Which orbitals need the T2′ condition

Example 1: the singlet C₂H₂S₂ (SMILES [CH]SC=S) with its H5–C1–S2–C3 dihedral at 180°, in the valence orbitals of 6-31G

The singlet C₂H₂S₂ (SMILES [CH]SC=S, with its heavy atoms numbered from the left), with its H5–C1–S2–C3 dihedral at 180°. Its nuclei are fixed at these points, in Å:
C1 −0.254 −0.702 −2.141
S2 −0.287 0.502 −1.03
C3 0.166 −0.49 0.38
S4 0.333 0.058 1.88
H5 −0.515 −0.29 −3.123
H6 0.317 −1.526 0.089
We keep 22 electrons in 18 localized RHF/6-31G valence orbitals, freeze 24 core electrons and leave out everything beyond the span of the intrinsic atomic orbitals (built on a minimal ANO-RCC basis). Filled in Hartree–Fock: 1 = sp(C1), 2 = σ(C1–S2), 3 = π(C1–S2), 4 = σ(C1–H5), 5 = sp(S2), 6 = σ(S2–C3), 7 = σ(C3–S4), 8 = π(C3–S4), 9 = σ(C3–H6), 10 = s(S4), 11 = p(S4). Empty: 12 = σ*(C1–S2), 13 = π*(C1–S2), 14 = σ*(C1–H5), 15 = σ*(S2–C3), 16 = σ*(C3–S4), 17 = π*(C3–S4), 18 = σ*(C3–H6).

H is the Hamiltonian in these orbitals, defined by its integrals rounded to doubles, and E₀ is its lowest singlet energy, in this finite basis and not the continuum. Energies are in millihartree, measured from the Hartree–Fock energy, rounded to −871.65873 hartree. Hartree–Fock means the solution that our iterations reach, which need not be the lowest. Bounds are proved, rounding errors included, and other numbers are only computed. The bounds are rounded outwards, and the windows between them come from the printed numbers, as do percentages. A solve can stop short of its optimum, usually by under 0.1 millihartree, so two solves of the same program can differ slightly.

A lower bound L comes from a semidefinite program that writes H − L as a sum of squares, plus terms that vanish at this electron number and spin. The P, Q and G conditions supply the squares O†O in which O is a sum of terms a_p a_q (P), of terms a†_p a†_q (Q), or of terms a†_p a_q and a constant (G). The T2′ condition supplies (C + u)†(C + u) + (C + v)(C + v)†, whose three-body parts cancel. Here C is a sum of cubic terms a†_p a_q a_r, and u and v are sums of single annihilators. We use the doublet part of T2′, in which C has spin ½ and is a sum of terms E_pq a_r, where E_pq = a†_p↑ a_q↑ + a†_p↓ a_q↓. The dual program minimizes the energy over one- and two-electron density matrices that give the vanishing terms a zero mean and no allowed square a negative one. No real state need have these relaxed density matrices. A square's mean is a quadratic form in its coefficients, so each condition says that this form's matrix has no negative eigenvalue. To write it, we normal-order the terms with respect to Hartree–Fock, and count distinct products of spin-orbital operators as orthonormal.

An upper bound comes from a trial state, for which we try two or more choices of orbitals and starting point, suggested by a rough solve with T2′, and keep the most promising. Apart from the bound, we compute the state's second-order perturbation correction, from a random sample of its terms if there are too many to sum.

A selected-CI trial state of about 1 million determinants in localized orbitals gives E₀ ≤ −194.4, and second-order perturbation theory would lower its energy by 0.17. P, Q and G give E₀ ≥ −261.3, so the window between the bounds is 66.9 wide.

The whole T2′ matrix has rows for 18³ = 5832 index triples pqr. It gives E₀ ≥ −197.3, a window of 2.9. To see which orbitals it needs, we now allow only the triples with at least two indices in a set A, and let u and v range over all orbitals. Each round tries adding each group of orbitals to A, and keeps the change that gains most. We stop once we have 94% of the whole matrix's gain or 70% of its triples, or when only one group is left. A group's change in occupation is the sum of |occupation − Hartree–Fock occupation| over its orbitals.
group | orbitals | change in occupation in the trial state | in the relaxed density matrices of P, Q and G
sp(C1) | 1 | 0.047 | 0.129
σ(C1–S2) | 2, 12 | 0.060 | 0.082
π(C1–S2) | 3, 13 | 0.132 | 0.262
σ(C1–H5) | 4, 14 | 0.048 | 0.071
sp(S2) | 5 | 0.009 | 0.021
σ(S2–C3) | 6, 15 | 0.077 | 0.111
σ(C3–S4) | 7, 16 | 0.056 | 0.076
π(C3–S4) | 8, 17 | 0.200 | 0.297
σ(C3–H6) | 9, 18 | 0.047 | 0.070
s(S4) | 10 | 0.007 | 0.011
p(S4) | 11 | 0.006 | 0.027

Before trying a change, we find the lowest and the fifth-lowest eigenvalue of the enlarged T2′ matrix at the present relaxed density matrices, in thousandths. A negative eigenvalue is a violation, and any above −0.05 is shown as 0. We also find the excess pair energy: how much lower the relaxed density matrices put the mean of H's double excitations ij → ab, from occupied to empty orbitals, than the trial state does. It counts the excitations whose four indices would contain an allowed triple for the first time. We leave it out where it is negligible for every change, and altogether if the relaxed one-electron density matrix, with either none or all of the triples, is far from the trial state's.

Round 1, with A empty.
change | new triples | lowest eigenvalue | fifth | excess pair energy
sp(C1) | 52 | 0 | 0 | 3.1
σ(C1–S2) | 200 | −3.4 | −2.0 | 8.3
π(C1–S2) | 200 | −11.7 | −3.8 | 10.8
σ(C1–H5) | 200 | −5.9 | −4.3 | 6.7
sp(S2) | 52 | 0 | 0 | 2.0
σ(S2–C3) | 200 | −5.2 | −2.2 | 11.0
σ(C3–S4) | 200 | −3.6 | −1.6 | 8.7
π(C3–S4) | 200 | −8.5 | −2.7 | 9.0
σ(C3–H6) | 200 | −6.6 | −5.0 | 7.5
s(S4) | 52 | 0 | 0 | 1.1
p(S4) | 52 | 0 | 0 | 0.7
Gains (here and below, from the unrounded bounds), largest first: σ(C1–H5) 1.9, σ(C3–H6) 1.7, π(C1–S2) 0.98, σ(C3–S4) 0.61, π(C3–S4) 0.54, σ(C1–S2) 0.43, σ(S2–C3) 0.32, sp(C1) 0.02, sp(S2) 0.02, s(S4) 0.02, p(S4) 0.02.
We add σ(C1–H5), which allows 2³ + 3·2²·16 = 200 triples and gives E₀ ≥ −259.4, a window of 65.0.

Round 2, with A = {4, 14}.
change | new triples | lowest eigenvalue | fifth | excess pair energy
sp(C1) | 232 | −10.7 | −6.0 | 5.2
σ(C1–S2) | 536 | −9.2 | −7.1 | 10.8
π(C1–S2) | 536 | −13.7 | −7.5 | 10.7
sp(S2) | 232 | −1.6 | −1.1 | 2.6
σ(S2–C3) | 536 | −7.8 | −5.0 | 13.2
σ(C3–S4) | 536 | −4.7 | −3.4 | 9.3
π(C3–S4) | 536 | −9.5 | −4.8 | 9.5
σ(C3–H6) | 536 | −10.3 | −5.4 | 8.1
s(S4) | 232 | −0.7 | −0.3 | 1.2
p(S4) | 232 | −1.7 | −0.7 | 0.8
Gains, largest first: π(C1–S2) 5.6, sp(C1) 4.9, σ(C1–S2) 4.7, σ(S2–C3) 3.0, σ(C3–H6) 2.8, π(C3–S4) 1.5, σ(C3–S4) 1.3, sp(S2) 0.51, p(S4) 0.15, s(S4) 0.08.
We add π(C1–S2), which allows 4³ + 3·4²·14 = 736 triples and gives E₀ ≥ −253.8, a window of 59.4.

Round 3, with A = {3, 4, 13, 14}.
change | new triples | lowest eigenvalue | fifth | excess pair energy
sp(C1) | 364 | −11.3 | −9.0 | 4.1
σ(C1–S2) | 776 | −13.1 | −7.8 | 9.1
sp(S2) | 364 | −2.8 | −1.7 | 3.0
σ(S2–C3) | 776 | −13.2 | −8.7 | 12.8
σ(C3–S4) | 776 | −7.0 | −4.7 | 9.6
π(C3–S4) | 776 | −22.8 | −13.4 | 13.9
σ(C3–H6) | 776 | −13.3 | −7.2 | 8.7
s(S4) | 364 | −0.9 | −0.7 | 1.3
p(S4) | 364 | −3.4 | −1.8 | 1.1
Gains, largest first: σ(C1–S2) 8.7, π(C3–S4) 7.9, sp(C1) 6.0, σ(S2–C3) 5.9, σ(C3–H6) 4.6, σ(C3–S4) 2.7, sp(S2) 1.4, p(S4) 0.42, s(S4) 0.17.
We add σ(C1–S2), which allows 6³ + 3·6²·12 = 1512 triples and gives E₀ ≥ −245.1, a window of 50.7.

Round 4, with A = {2–4, 12–14}.
change | new triples | lowest eigenvalue | fifth | excess pair energy
sp(C1) | 448 | −10.8 | −7.6 | 1.5
sp(S2) | 448 | −3.2 | −2.0 | 2.5
σ(S2–C3) | 920 | −15.0 | −8.9 | 11.6
σ(C3–S4) | 920 | −7.9 | −5.8 | 9.9
π(C3–S4) | 920 | −21.2 | −12.4 | 13.1
σ(C3–H6) | 920 | −14.5 | −7.6 | 9.0
s(S4) | 448 | −1.2 | −0.7 | 1.3
p(S4) | 448 | −3.7 | −1.8 | 1.4
Gains, largest first: σ(S2–C3) 9.5, π(C3–S4) 8.7, sp(C1) 5.6, σ(C3–H6) 5.6, σ(C3–S4) 3.8, sp(S2) 2.4, p(S4) 0.73, s(S4) 0.29.
We add σ(S2–C3), which allows 8³ + 3·8²·10 = 2432 triples and gives E₀ ≥ −235.5, a window of 41.1.

Round 5, with A = {2–4, 6, 12–15}.
change | new triples | lowest eigenvalue | fifth | excess pair energy
sp(C1) | 484 | −9.1 | −6.1 | 1.2
sp(S2) | 484 | −3.1 | −1.9 | 0.9
σ(C3–S4) | 968 | −10.7 | −8.1 | 11.1
π(C3–S4) | 968 | −17.1 | −11.6 | 10.3
σ(C3–H6) | 968 | −14.2 | −9.6 | 10.4
s(S4) | 484 | −2.3 | −1.3 | 1.9
p(S4) | 484 | −5.0 | −3.1 | 2.5
Gains, largest first: π(C3–S4) 11.3, σ(C3–H6) 10.7, σ(C3–S4) 8.6, sp(C1) 5.6, sp(S2) 2.6, p(S4) 2.0, s(S4) 0.96.
We add π(C3–S4), which allows 10³ + 3·10²·8 = 3400 triples and gives E₀ ≥ −224.2, a window of 29.8.

Round 6, with A = {2–4, 6, 8, 12–15, 17}.
change | new triples | lowest eigenvalue | fifth | excess pair energy
sp(C1) | 472 | −5.3 | −2.9 | 0.5
sp(S2) | 472 | −2.6 | −1.0 | 0.3
σ(C3–S4) | 920 | −11.1 | −7.1 | 8.0
σ(C3–H6) | 920 | −12.4 | −9.4 | 7.3
s(S4) | 472 | −2.0 | −1.3 | 1.4
p(S4) | 472 | −3.6 | −2.3 | 1.2
Gains, largest first: σ(C3–H6) 13.0, σ(C3–S4) 10.3, sp(C1) 4.7, sp(S2) 2.1, p(S4) 1.8, s(S4) 1.5.
We add σ(C3–H6), which allows 12³ + 3·12²·6 = 4320 triples and gives E₀ ≥ −211.2, a window of 16.8.

So 74% of the triples gain 50.1 of the possible 64.0, or 78%.

Example 2: thioformaldehyde with its C–S bond stretched to 1.90 Å, in 6-31G

The definitions and methods carry over from above, with every symbol now referring to this example.

Thioformaldehyde (CH₂S, SMILES C=S), with its C–S bond stretched from 1.61 to 1.90 Å. Its nuclei are fixed at these points, in Å:
C 0 0 1.219
S 0 0 −0.681
H3 0 −0.922 1.786
H4 0 0.922 1.786
We keep 12 electrons in 20 localized RHF/6-31G orbitals, and freeze 12 core electrons. Filled in Hartree–Fock: 1 = σ(C–S), 2 = πx(C–S), 3 = σ(C–H3), 4 = σ(C–H4), 5 = s(S), 6 = py(S). Empty: 7 = σ*(C–S), 8 = πx*(C–S), 9 = σ*(C–H3), 10 = σ*(C–H4). Outer (empty, and beyond the valence shells): 11–14 = s, px, py, pz on C; 15–18 = s, px, py, pz on S; 19 = s on H3; 20 = s on H4.

Energies are in millihartree, measured from the Hartree–Fock energy, rounded to −436.42234 hartree.

A selected-CI trial state of about 2 million determinants in natural orbitals gives E₀ ≤ −194.9, and second-order perturbation theory would lower its energy by 0.05. P, Q and G give E₀ ≥ −244.5, so the window between the bounds is 49.6 wide.

The whole T2′ matrix has rows for 20³ = 8000 index triples pqr. It gives E₀ ≥ −196.8, a window of 1.9. To see which orbitals it needs, we now allow only the triples with all three indices in a set A, and let u and v range over all orbitals. Each round tries adding each group of orbitals to A, and also loosening the rule so that a triple needs one index fewer in A, and keeps the change that gains most per new triple. Where two tries are the same up to symmetry, we may solve just one.
group | orbitals | change in occupation in the trial state | in the relaxed density matrices of P, Q and G
σ(C–S) | 1, 7 | 0.130 | 0.152
πx(C–S) | 2, 8 | 0.417 | 0.471
σ(C–H3) | 3, 9 | 0.054 | 0.076
σ(C–H4) | 4, 10 | 0.054 | 0.076
filled(S) | 5, 6 | 0.037 | 0.081
outer s(C) | 11 | 0.003 | 0.004
outer p(C) | 12–14 | 0.015 | 0.022
outer s(S) | 15 | 0.008 | 0.015
outer p(S) | 16–18 | 0.023 | 0.035
outer(H) | 19, 20 | 0.006 | 0.008

We start with σ(C–S) and πx(C–S), where the trial state changes the occupations most. That allows 4³ = 64 triples and gives E₀ ≥ −244.3, a window of 49.4.

Round 1, with A = {1, 2, 7, 8}.
change | new triples | lowest eigenvalue | fifth | excess pair energy
σ(C–H3) | 152 | −5.9 | −3.5 | 10.2
σ(C–H4) | 152 | −5.9 | −3.5 | 10.2
filled(S) | 152 | −4.6 | −2.4 | 8.3
outer s(C) | 61 | −0.3 | 0 | 0.8
outer p(C) | 279 | −1.5 | −0.7 | 2.5
outer s(S) | 61 | −0.8 | −0.3 | 1.0
outer p(S) | 279 | −1.7 | −0.9 | 3.4
outer(H) | 152 | −0.4 | 0 | 0.2
looser rule | 768 | −12.7 | −8.0 | 14.2
Gains (here and below, from the unrounded bounds), largest first: looser rule 3.2, σ(C–H3) 0.73, σ(C–H4) 0.73, filled(S) 0.72, outer p(S) 0.12, outer p(C) 0.11, outer s(S) 0.04, outer s(C) 0.02, outer(H) 0.02.
We add σ(C–H3), which allows 6³ = 216 triples and gives E₀ ≥ −243.6, a window of 48.7.

Round 2, with A = {1–3, 7–9}.
change | new triples | lowest eigenvalue | fifth | excess pair energy
σ(C–H4) | 296 | −17.6 | −10.0 | 8.6
filled(S) | 296 | −7.8 | −4.1 | 7.8
outer s(C) | 127 | −0.8 | −0.4 | 1.5
outer p(C) | 513 | −2.7 | −1.9 | 4.3
outer s(S) | 127 | −2.0 | −0.8 | 1.0
outer p(S) | 513 | −2.8 | −1.6 | 3.5
outer(H) | 296 | −1.1 | −0.6 | 0.7
looser rule | 1512 | −20.5 | −10.1 | 13.5
Gains, largest first: looser rule 12.5, σ(C–H4) 6.8, filled(S) 2.1, outer p(C) 1.3, outer p(S) 0.70, outer(H) 0.33, outer s(C) 0.20, outer s(S) 0.19.
We add σ(C–H4), which allows 8³ = 512 triples and gives E₀ ≥ −236.8, a window of 41.9.

Round 3, with A = {1–4, 7–10}.
change | new triples | lowest eigenvalue | fifth | excess pair energy
filled(S) | 488 | −9.1 | −6.3 | 7.5
outer s(C) | 217 | −1.7 | −0.7 | 2.4
outer p(C) | 819 | −4.3 | −2.9 | 5.4
outer s(S) | 217 | −2.8 | −1.2 | 1.1
outer p(S) | 819 | −3.5 | −2.3 | 3.6
outer(H) | 488 | −2.1 | −1.0 | 1.5
looser rule | 2304 | −12.1 | −8.9 | 12.0
Gains, largest first: looser rule 18.4, filled(S) 5.5, outer p(C) 5.5, outer p(S) 1.9, outer(H) 1.9, outer s(C) 1.3, outer s(S) 0.65.
We add filled(S), which allows 10³ = 1000 triples and gives E₀ ≥ −231.4, a window of 36.5.

Round 4, with A = {1–10}.
change | new triples | lowest eigenvalue | fifth | excess pair energy
outer s(C) | 331 | −1.7 | −0.8 | 2.5
outer p(C) | 1197 | −4.4 | −3.8 | 5.8
outer s(S) | 331 | −3.7 | −2.3 | 4.3
outer p(S) | 1197 | −7.5 | −4.5 | 6.5
outer(H) | 728 | −2.3 | −1.3 | 1.5
looser rule | 3000 | −10.5 | −8.8 | 13.9
Gains, largest first: looser rule 27.4, outer p(C) 8.5, outer p(S) 6.4, outer s(S) 2.8, outer(H) 2.6, outer s(C) 1.8.
We loosen the rule to at least two indices in A, which allows 10³ + 3·10²·10 = 4000 triples and gives E₀ ≥ −204.0, a window of 9.1.

Round 5, with A = {1–10}.
change | new triples | lowest eigenvalue | fifth
outer s(C) | 598 | −0.8 | −0.3
outer p(C) | 1746 | −1.2 | −0.9
outer s(S) | 598 | −2.9 | −1.1
outer p(S) | 1746 | −3.4 | −1.5
outer(H) | 1184 | −1.1 | −0.4
looser rule | 3000 | −3.6 | −2.0
Gains, largest first: looser rule 7.0, outer p(S) 3.6, outer p(C) 2.7, outer s(S) 2.5, outer(H) 1.7, outer s(C) 1.1.
We add outer s(S), which allows 11³ + 3·11²·9 = 4598 triples and gives E₀ ≥ −201.4, a window of 6.5.

Round 6, with A = {1–10, 15}.
change | new triples | lowest eigenvalue | fifth
outer s(C) | 586 | −0.8 | −0.3
outer p(C) | 1674 | −1.1 | −0.7
outer p(S) | 1674 | −1.4 | −0.5
outer(H) | 1148 | −1.0 | −0.4
looser rule | 2673 | −1.9 | −1.5
Gains, largest first: looser rule 4.5, outer p(C) 2.3, outer p(S) 2.2, outer(H) 1.5, outer s(C) 1.0.
We add outer s(C), which allows 12³ + 3·12²·8 = 5184 triples and gives E₀ ≥ −200.4, a window of 5.5.

Round 7, with A = {1–11, 15}.
change | new triples | lowest eigenvalue | fifth
outer p(C) | 1566 | −0.7 | −0.6
outer p(S) | 1566 | −1.3 | −0.5
outer(H) | 1088 | −0.9 | −0.4
looser rule | 2304 | −1.7 | −1.1
Gains, largest first: looser rule 3.5, outer p(S) 2.1, outer p(C) 1.7, outer(H) 1.4.
We loosen the rule to at least one index in A, which allows 20³ − 8³ = 7488 triples and gives E₀ ≥ −196.9, a window of 2.0.

So 94% of the triples gain 47.6 of the possible 47.7, or 100%.

Example 3: the anion C₂H₅S⁻ (SMILES [CH2-]SC) with its S–C3 bond stretched to 4.25 Å, in 6-31G

The definitions and methods carry over from above, with every symbol now referring to this example.

The anion C₂H₅S⁻ (SMILES [CH2-]SC, with its heavy atoms numbered from the left), with its S–C3 bond stretched from 1.87 to 4.25 Å. Its nuclei are fixed at these points, in Å:
C1 −0.315 1.859 0
S 0.968 0.658 0
C3 −1.406 −2.868 0
H4 −0.175 2.5 −0.892
H5 −0.175 2.5 0.892
H6 −2.034 −2.87 0.889
H7 −0.745 −3.734 0
H8 −2.034 −2.87 −0.889
We keep 20 electrons in 34 localized RHF/6-31G orbitals, and freeze 14 core electrons. Filled in Hartree–Fock: 1 = σ(C1–S), 2 = π(C1–S), 3 = σ(C1–H4), 4 = σ(C1–H5), 5 = s(S), 6 = pz(S), 7 = sp(C3), 8 = σ(C3–H6), 9 = σ(C3–H7), 10 = σ(C3–H8). Empty: 11 = σ*(C1–S), 12 = σ*(C1–S–C3), 13 = σ*(C1–H4), 14 = σ*(C1–H5), 15 = σ*(C3–H6), 16 = σ*(C3–H7), 17 = σ*(C3–H8). Outer (empty, and beyond the valence shells): 18–21 = s, px, py, pz on C1; 22–25 = s, px, py, pz on S; 26–29 = s, px, py, pz on C3; 30 = s on H4; 31 = s on H5; 32 = s on H6; 33 = s on H7; 34 = s on H8.

Energies are in millihartree, measured from the Hartree–Fock energy, rounded to −475.85903 hartree.

A selected-CI trial state of about 500,000 determinants in natural orbitals gives E₀ ≤ −361.3, and second-order perturbation theory would lower its energy by 10.7. P, Q and G give E₀ ≥ −477.0, so the window between the bounds is 115.7 wide.

The whole T2′ matrix has rows for 34³ = 39304 index triples pqr. It gives E₀ ≥ −384.2, a window of 22.9. To see which orbitals it needs, we now allow only the triples with all three indices in a set A, and let u and v range over all orbitals. Each round tries adding each group of orbitals to A, and also loosening the rule so that a triple needs one index fewer in A, and keeps the change that gains most per new triple.
group | orbitals | change in occupation in the trial state | in the relaxed density matrices of P, Q and G
σ(C1–S) | 1, 11 | 0.083 | 0.114
π(C1–S) | 2 | 0.071 | 0.114
C1–H bonds | 3, 4, 13, 14 | 0.131 | 0.190
filled(S) | 5, 6 | 0.040 | 0.084
sp(C3) | 7 | 0.838 | 0.743
C3–H bonds | 8–10, 15–17 | 0.179 | 0.251
σ(C1–S–C3) | 12 | 0.852 | 0.752
outer(C1) | 18–21 | 0.025 | 0.038
outer(S) | 22–25 | 0.051 | 0.080
outer(C3) | 26–29 | 0.025 | 0.039
outer(H) | 30–34 | 0.017 | 0.031

We start with sp(C3) and σ(C1–S–C3), where the trial state changes the occupations most. That allows 2³ = 8 triples and gives E₀ ≥ −477.0, a window of 115.7.

Round 1, with A = {7, 12}.
change | new triples | lowest eigenvalue | fifth
σ(C1–S) | 56 | −5.0 | 0
π(C1–S) | 19 | −11.5 | 0
C1–H bonds | 208 | −5.6 | −3.5
filled(S) | 56 | 0 | 0
C3–H bonds | 504 | −15.2 | −11.4
outer(C1) | 208 | 0 | 0
outer(S) | 208 | 0 | 0
outer(C3) | 208 | 0 | 0
outer(H) | 335 | 0 | 0
looser rule | 384 | −8.1 | 0
Gains (here and below, from the unrounded bounds), largest first: C3–H bonds 8.5, C1–H bonds 0.44, σ(C1–S) 0.02, π(C1–S) 0.00, filled(S) 0.00, outer(C1) 0.00, outer(S) 0.00, outer(C3) 0.00, outer(H) 0.00, looser rule 0.00.
We add C3–H bonds, which allows 8³ = 512 triples and gives E₀ ≥ −468.5, a window of 107.2.

Round 2, with A = {7–10, 12, 15–17}.
change | new triples | lowest eigenvalue | fifth
σ(C1–S) | 488 | −5.7 | −0.7
π(C1–S) | 217 | −12.1 | −1.4
C1–H bonds | 1216 | −5.8 | −3.3
filled(S) | 488 | −1.2 | −0.3
outer(C1) | 1216 | −0.5 | −0.2
outer(S) | 1216 | −1.8 | −1.0
outer(C3) | 1216 | −7.3 | −4.1
outer(H) | 1685 | −3.0 | −1.7
looser rule | 4992 | −12.9 | −7.6
Gains, largest first: looser rule 16.7, outer(C3) 10.5, outer(H) 4.8, C1–H bonds 0.59, outer(S) 0.37, π(C1–S) 0.13, σ(C1–S) 0.09, filled(S) 0.09, outer(C1) 0.08.
We add outer(C3), which allows 12³ = 1728 triples and gives E₀ ≥ −458.0, a window of 96.7.

Round 3, with A = {7–10, 12, 15–17, 26–29}.
change | new triples | lowest eigenvalue | fifth
σ(C1–S) | 1016 | −5.9 | −1.8
π(C1–S) | 469 | −14.2 | −3.1
C1–H bonds | 2368 | −6.8 | −3.6
filled(S) | 1016 | −3.1 | −0.7
outer(C1) | 2368 | −0.9 | −0.4
outer(S) | 2368 | −3.4 | −1.9
outer(H) | 3185 | −4.4 | −2.3
looser rule | 9504 | −14.3 | −6.8
Gains, largest first: looser rule 9.8, outer(H) 9.1, outer(S) 0.94, C1–H bonds 0.79, π(C1–S) 0.35, σ(C1–S) 0.23, filled(S) 0.21, outer(C1) 0.18.
We add outer(H), which allows 17³ = 4913 triples and gives E₀ ≥ −448.9, a window of 87.6.

Round 4, with A = {7–10, 12, 15–17, 26–34}.
change | new triples | lowest eigenvalue | fifth
σ(C1–S) | 1946 | −6.9 | −3.2
π(C1–S) | 919 | −13.1 | −2.8
C1–H bonds | 4348 | −8.5 | −4.7
filled(S) | 1946 | −3.2 | −1.3
outer(C1) | 4348 | −1.6 | −0.9
outer(S) | 4348 | −4.2 | −2.8
looser rule | 14739 | −14.4 | −6.6
Gains, largest first: looser rule 3.3, C1–H bonds 1.6, outer(S) 1.3, π(C1–S) 0.43, σ(C1–S) 0.34, filled(S) 0.29, outer(C1) 0.27.
We add π(C1–S), which allows 18³ = 5832 triples and gives E₀ ≥ −448.5, a window of 87.2.

Round 5, with A = {2, 7–10, 12, 15–17, 26–34}.
change | new triples | lowest eigenvalue | fifth
σ(C1–S) | 2168 | −10.4 | −7.3
C1–H bonds | 4816 | −11.8 | −8.1
filled(S) | 2168 | −4.4 | −2.5
outer(C1) | 4816 | −4.7 | −0.8
outer(S) | 4816 | −6.1 | −2.9
looser rule | 15552 | −13.4 | −9.2
Gains, largest first: looser rule 4.3, C1–H bonds 3.6, outer(S) 1.6, σ(C1–S) 0.97, filled(S) 0.63, outer(C1) 0.41.
We add C1–H bonds, which allows 22³ = 10648 triples and gives E₀ ≥ −444.8, a window of 83.5.

Round 6, with A = {2–4, 7–10, 12–17, 26–34}.
change | new triples | lowest eigenvalue | fifth
σ(C1–S) | 3176 | −20.9 | −12.5
filled(S) | 3176 | −7.7 | −4.6
outer(C1) | 6928 | −5.9 | −3.2
outer(S) | 6928 | −6.7 | −4.2
looser rule | 17424 | −24.8 | −14.0
Gains, largest first: looser rule 20.5, σ(C1–S) 9.9, outer(C1) 6.1, outer(S) 3.3, filled(S) 2.4.
We add σ(C1–S), which allows 24³ = 13824 triples and gives E₀ ≥ −435.0, a window of 73.7.

Round 7, with A = {1–4, 7–17, 26–34}.
change | new triples | lowest eigenvalue | fifth
filled(S) | 3752 | −12.1 | −8.0
outer(C1) | 8128 | −9.7 | −5.5
outer(S) | 8128 | −10.3 | −7.0
looser rule | 17280 | −19.0 | −11.5
Gains, largest first: looser rule 26.8, outer(C1) 14.2, outer(S) 9.2, filled(S) 8.4.
We add filled(S), which allows 26³ = 17576 triples and gives E₀ ≥ −426.5, a window of 65.2.

Round 8, with A = {1–17, 26–34}.
change | new triples | lowest eigenvalue | fifth
outer(C1) | 9424 | −9.6 | −6.4
outer(S) | 9424 | −14.3 | −10.1
looser rule | 16224 | −12.3 | −10.4
Gains, largest first: looser rule 34.6, outer(S) 19.9, outer(C1) 19.3.
We loosen the rule to at least two indices in A, which allows 26³ + 3·26²·8 = 33800 triples and gives E₀ ≥ −391.9, a window of 30.6.

So 86% of the triples gain 85.1 of the possible 92.8, or 92%.